A ground-state mean from energy bounds: the transverse-field Ising model on an infinite decorated chain of three sites per cell

Each site has a spin ½ with Pauli matrices X, Y, Z, and a string is a product of these. H is the sum of h over all shifts of the site numbers by multiples of 3. Its ground-state energy is e₀ for each copy of h. Enclose ⟨O⟩ in any ground state that those shifts leave unchanged, for
  (a) h = −Z₁Z₂ − Z₂Z₃ − Z₂Z₄ − Z₂Z₆ − Z₃Z₄ − X₁ − X₂ − X₃
    O = Z₁Z₂ + Z₂Z₃ + Z₂Z₄ + Z₂Z₆ + Z₃Z₄
  (b) h = −Z₁Z₂ − Z₂Z₃ − Z₂Z₄ − 2Z₂Z₆ − 2Z₃Z₄ − X₁ − X₂ − X₃
    O = X₃
  (c) h = −4Z₁Z₂ − 4Z₂Z₃ − 3Z₂Z₄ − 4Z₂Z₆ − 2Z₃Z₄ − 2X₁ − 2X₂ − X₃
    O = X₁ + X₂ + X₃

Bounds are rounded outwards (lower ones down, upper ones up). Percentages come from the rounded numbers as printed.

(a) For an upper bound, take these blocks side by side (unnormalized, with Z = 1 on ↑), repeated every three sites:
  6|↑⟩ + |↓⟩ on site 1, with ⟨X₁⟩ = 12/37, ⟨Z₁⟩ = 35/37
  7|↑⟩ + |↓⟩ on site 2, with ⟨X₂⟩ = 7/25, ⟨Z₂⟩ = 24/25
  6|↑⟩ + |↓⟩ on site 3, with ⟨X₃⟩ = 12/37, ⟨Z₃⟩ = 35/37
A term's mean is the product of its parts' means in the blocks. This gives ⟨h⟩ = −(35/37)·(24/25) − (24/25)·(35/37) − (24/25)·(35/37) − (24/25)·(35/37) − (35/37)·(35/37) − 12/37 − 7/25 − 12/37 ≤ −5.4558.

From here on, consider only states that H's shifts leave unchanged, so that a string and its shifts have the same mean. If K = h + λO has ⟨K⟩ ≥ L in every such state, then in a ground state λ⟨O⟩ is at least L minus the trial energy.

For λ = 1/2, K = −(1/2)Z₁Z₂ − (1/2)Z₂Z₃ − (1/2)Z₂Z₄ − (1/2)Z₂Z₆ − (1/2)Z₃Z₄ − X₁ − X₂ − X₃. On any set of mutually anticommuting strings P, Σ⟨P⟩² ≤ 1, because the operator Σ⟨P⟩P has the mean Σ⟨P⟩² and squares to that same number. These inequalities can be added with weights. The weighted sets
  3 × {Z₁Z₂, X₁}
  1 × {Z₂Z₃, X₂}
  2 × {Z₂Z₃, X₃}
  1 × {Z₂Z₄, X₂}
  2 × {Z₂Z₄, X₄}
  3 × {Z₃Z₄, X₃}
  3 × {Z₂Z₆, X₂}
add up to 3⟨Z₁Z₂⟩² + 3⟨Z₂Z₃⟩² + 3⟨Z₂Z₄⟩² + 3⟨Z₂Z₆⟩² + 3⟨Z₃Z₄⟩² + 5⟨X₁⟩² + 5⟨X₂⟩² + 5⟨X₃⟩² ≤ 15. By Cauchy–Schwarz, with each squared coupling divided by its coefficient in that sum,
  ⟨K⟩² ≤ 15·((1/4)/3 + (1/4)/3 + (1/4)/3 + (1/4)/3 + (1/4)/3 + 1/5 + 1/5 + 1/5) = 61/4,
so ⟨O⟩ ≥ (−√(61/4) + 5.4558)/(1/2) ≥ 3.101.

For λ = −2, K = −3Z₁Z₂ − 3Z₂Z₃ − 3Z₂Z₄ − 3Z₂Z₆ − 3Z₃Z₄ − X₁ − X₂ − X₃. The weighted sets
  2 × {Z₁Z₂, X₁}
  1 × {Z₂Z₃, X₂}
  1 × {Z₂Z₃, X₃}
  1 × {Z₂Z₄, X₂}
  1 × {Z₂Z₄, X₄}
  2 × {Z₃Z₄, X₃}
  2 × {Z₂Z₆, X₂}
add up to 2⟨Z₁Z₂⟩² + 2⟨Z₂Z₃⟩² + 2⟨Z₂Z₄⟩² + 2⟨Z₂Z₆⟩² + 2⟨Z₃Z₄⟩² + 3⟨X₁⟩² + 4⟨X₂⟩² + 3⟨X₃⟩² ≤ 10. By Cauchy–Schwarz,
  ⟨K⟩² ≤ 10·(9/2 + 9/2 + 9/2 + 9/2 + 9/2 + 1/3 + 1/4 + 1/3) = 1405/6,
so ⟨O⟩ ≤ (√(1405/6) − 5.4558)/2 ≤ 4.924.

Hence 3.101 ≤ ⟨O⟩ ≤ 4.924, which is 18% of [−5, 5]. Numerically (uncertified, on a ring of 12 sites) ⟨O⟩ ≈ 4.530.

(b) For an upper bound, take these blocks side by side, repeated every three sites:
  |↑⟩ + 7|↓⟩ on site 1, with ⟨X₁⟩ = 7/25, ⟨Z₁⟩ = −24/25
  |↑↓⟩ + |↓↑⟩ + 7|↓↓⟩ on sites 2 and 6, with ⟨X₂⟩ = ⟨X₆⟩ = 14/51, ⟨Z₂⟩ = ⟨Z₆⟩ = −49/51, ⟨Z₂Z₆⟩ = 47/51
This gives ⟨h⟩ = −(−24/25)·(−49/51) − (−49/51)·(−49/51) − (−49/51)·(−24/25) − 2·(47/51) − 2·(−49/51)·(−24/25) − 7/25 − 14/51 − 14/51 ≤ −7.2846.

For λ = 1, K = −Z₁Z₂ − Z₂Z₃ − Z₂Z₄ − 2Z₂Z₆ − 2Z₃Z₄ − X₁ − X₂. The weighted sets
  1 × {Z₁Z₂, X₁}
  1 × {Z₂Z₃, X₂}
  1 × {Z₂Z₄, X₄}
  2 × {Z₃Z₄, X₄}
  2 × {Z₂Z₆, X₂}
add up to ⟨Z₁Z₂⟩² + ⟨Z₂Z₃⟩² + ⟨Z₂Z₄⟩² + 2⟨Z₂Z₆⟩² + 2⟨Z₃Z₄⟩² + 4⟨X₁⟩² + 3⟨X₂⟩² ≤ 7. By Cauchy–Schwarz,
  ⟨K⟩² ≤ 7·(1 + 1 + 1 + 4/2 + 4/2 + 1/4 + 1/3) = 637/12,
so ⟨O⟩ ≥ (−√(637/12) + 7.2846) ≥ −0.002.

For λ = −3, K = −Z₁Z₂ − Z₂Z₃ − Z₂Z₄ − 2Z₂Z₆ − 2Z₃Z₄ − X₁ − X₂ − 4X₃. The weighted sets
  1 × {Z₁Z₂, X₁}
  1 × {Z₂Z₃, X₃}
  1 × {Z₂Z₄, X₂}
  2 × {Z₃Z₄, X₃}
  2 × {Z₂Z₆, X₆}
add up to ⟨Z₁Z₂⟩² + ⟨Z₂Z₃⟩² + ⟨Z₂Z₄⟩² + 2⟨Z₂Z₆⟩² + 2⟨Z₃Z₄⟩² + ⟨X₁⟩² + ⟨X₂⟩² + 5⟨X₃⟩² ≤ 7. By Cauchy–Schwarz,
  ⟨K⟩² ≤ 7·(1 + 1 + 1 + 4/2 + 4/2 + 1 + 1 + 16/5) = 427/5,
so ⟨O⟩ ≤ (√(427/5) − 7.2846)/3 ≤ 0.653.

Hence −0.002 ≤ ⟨O⟩ ≤ 0.653, which is 33% of [−1, 1]. Numerically ⟨O⟩ ≈ 0.204.

(c) For an upper bound, take the state, repeated every three sites:
  |↓↓↑⟩ + 7|↓↓↓⟩ on sites 2, 3 and 4, with ⟨X₂⟩ = ⟨X₃⟩ = 0, ⟨Z₂⟩ = ⟨Z₃⟩ = −1, ⟨X₄⟩ = 7/25, ⟨Z₄⟩ = −24/25, ⟨Z₂Z₃⟩ = 1, ⟨Z₂Z₄⟩ = ⟨Z₃Z₄⟩ = 24/25
This gives ⟨h⟩ = −4·(−24/25)·(−1) − 4 − 3·(24/25) − 4·(−1)·(−1) − 2·(24/25) − 2·(7/25) = −86/5 = −17.2.

For λ = 3/2, K = −4Z₁Z₂ − 4Z₂Z₃ − 3Z₂Z₄ − 4Z₂Z₆ − 2Z₃Z₄ − (1/2)X₁ − (1/2)X₂ + (1/2)X₃. The weighted sets
  4 × {Z₁Z₂, X₁}
  4 × {Z₂Z₃, X₃}
  1 × {Z₂Z₄, X₂}
  2 × {Z₂Z₄, X₄}
  2 × {Z₃Z₄, X₃}
  4 × {Z₂Z₆, X₂}
add up to 4⟨Z₁Z₂⟩² + 4⟨Z₂Z₃⟩² + 3⟨Z₂Z₄⟩² + 4⟨Z₂Z₆⟩² + 2⟨Z₃Z₄⟩² + 6⟨X₁⟩² + 5⟨X₂⟩² + 6⟨X₃⟩² ≤ 17. By Cauchy–Schwarz,
  ⟨K⟩² ≤ 17·(16/4 + 16/4 + 9/3 + 16/4 + 4/2 + (1/4)/6 + (1/4)/5 + (1/4)/6) = 4369/15,
so ⟨O⟩ ≥ (−√(4369/15) + 17.2)/(3/2) ≥ 0.088.

For λ = −2, K = −4Z₁Z₂ − 4Z₂Z₃ − 3Z₂Z₄ − 4Z₂Z₆ − 2Z₃Z₄ − 4X₁ − 4X₂ − 3X₃. The weighted sets
  4 × {Z₁Z₂, X₁}
  1 × {Z₂Z₃, X₂}
  3 × {Z₂Z₃, X₃}
  1 × {Z₂Z₄, X₂}
  2 × {Z₂Z₄, X₄}
  2 × {Z₃Z₄, X₃}
  4 × {Z₂Z₆, X₂}
add up to 4⟨Z₁Z₂⟩² + 4⟨Z₂Z₃⟩² + 3⟨Z₂Z₄⟩² + 4⟨Z₂Z₆⟩² + 2⟨Z₃Z₄⟩² + 6⟨X₁⟩² + 6⟨X₂⟩² + 5⟨X₃⟩² ≤ 17. By Cauchy–Schwarz,
  ⟨K⟩² ≤ 17·(16/4 + 16/4 + 9/3 + 16/4 + 4/2 + 16/6 + 16/6 + 9/5) = 6154/15,
so ⟨O⟩ ≤ (√(6154/15) − 17.2)/2 ≤ 1.528.

Hence 0.088 ≤ ⟨O⟩ ≤ 1.528, which is 24% of [−3, 3]. Numerically ⟨O⟩ ≈ 0.455.